Young-diagram inequalities for the SU(3) chain of edge-sharing pentagons

For each n ∈ ℤ, the sites aₙ, bₙ and cₙ have three states (colours), P swaps two sites, and

H = Σₙ [P(aₙ, bₙ₊₁) + 2 [P(bₙ, cₙ) + P(cₙ, aₙ₊₁) + P(aₙ, bₙ)]].

Bound the ground-state energy per cell, e, in exact rationals.

Bounds and percentage ranges are rounded outwards (lower ends down, upper ends up). The gap and percentages come from the printed bounds.

Averaged over n, let x = ⟨P(aₙ, bₙ₊₁)⟩, y = ⟨P(bₙ, cₙ) + P(cₙ, aₙ₊₁)⟩/2 and z = ⟨P(aₙ, bₙ)⟩, so that e = x + 4y + 2z. A block here is two groups of sites, with one coupling inside each and one between them. The sum P(A) of all swaps in a group equals Σ(column − row) over the boxes of its Young diagram, which has at most three rows and is written by row lengths. The swaps across are P(A; B) = P(A ∪ B) − P(A) − P(B), and α⊗β → γ gives the diagrams of A, B and A ∪ B. A block's lowest level, averaged over its images under the lattice's symmetries, is a linear inequality on the means, and a linear program combines these.

Single bonds give x ≥ −1, y ≥ −1 and z ≥ −1, so e ≥ −1 − 4 − 2 = −7. Such blocks of three gain nothing in x, y and z alone.

Blocks of four sites:
- P(a₁, a₂, c₂; b₂) is least for [21]⊗[1] → [211], at −2 − 0 = −2, so x + y + z ≥ −2 (the last optimum had −3).
Then e = (x + y + z) + 3y + z ≥ −2 − 3 − 1 = −6. An optimal point is x = 0, y = −1, z = −1. Such blocks of five or six gain nothing in x, y and z alone.

Bring in the uncoupled p = ⟨P(bₙ, aₙ₊₁)⟩, which must cancel in the end:
- P(a₁, a₂; b₁, b₂) is least for [11]⊗[2] → [211], at −2 + 1 − 1 = −2, tied with [2]⊗[11] → [211] and [2]⊗[2] → [22], so x + 2z + p ≥ −2.
- 2P(b₁, a₂; c₁) − P(b₁, a₂) is least for [11]⊗[1] → [111], at 2(−3 + 1) − (−1) = −3, tied with [2]⊗[1] → [21], so 4y − p ≥ −3.
Then e = (x + 2z + p) + (4y − p) ≥ −2 − 3 = −5. An optimal point is x = −1/2, y = −3/4, z = −3/4, p = 0.

All two-group blocks of up to six among nine consecutive sites (ordered a₁, b₁, c₁, a₂, …), with 16 unknowns, give e ≥ −4.8837 from 12 inequalities, a separate certificate that is not printed. The uncoupled p was picked with hindsight, by trying subsets of the means in this program's certificate.

From above, take products of antisymmetrized blocks. A swap is −1 inside one, and between blocks its mean is the chance of equal colours. Periods of 1, 2, 3 and 4 cells were searched.
- Single sites, repeated every cell: give colour 1 to a₁, colour 2 to b₁ and colour 3 to c₁. Then x = 0, y = 0 and z = 0, so e ≤ 0.
- Pairs, repeated every cell: antisymmetrize b₁c₁ in colours {1, 2}; give colour 3 to a₁. Then x = 0, y = (−1 + 0)/2 = −1/2 and z = 0, so e ≤ −2.
- Up to three sites, repeated every cell: antisymmetrize a₁b₁c₁ in a singlet. Then x = 1/3, y = (−1 + 1/3)/2 = −1/3 and z = −1, so e ≤ −3.

Numerically, weighted clusters of 9 sites certify e ≥ −4.420 (0.9 s for the best cluster tried), and a matrix-product state of bond dimension 32 certifies e ≤ −4.116 (4 s). The gap between the rational bounds −4.8837 (from all two-group blocks) and −3 is 1.88, about 29% of the best upper bound's depth below the infinite-temperature energy of 7/3. By the numerical bounds, the rational lower bound's own error is 24 to 41% of that gap.

The matrix-product state has x = −0.017, y = −0.715, z = −0.620 and p = 0.008 (uncertified). Its excess over −5, which includes its own error, is the sum of each inequality's slack times its multiplier:

inequality | slack | multiplier | product
x + 2z + p ≥ −2 | 0.751 | 1 | 0.751
4y − p ≥ −3 | 0.132 | 1 | 0.132

These products, from the rounded means, add up to 0.883.

With coupling J on the y and z bonds, e = x + 2Jy + Jz. Leaving out the uncoupled pairs, the inequalities above give:

J | optimal x, y, z | e ≥
0 to 1 | −1, −1, 0 | −1 − 2J
1 to 4 | 0, −1, −1 | −3J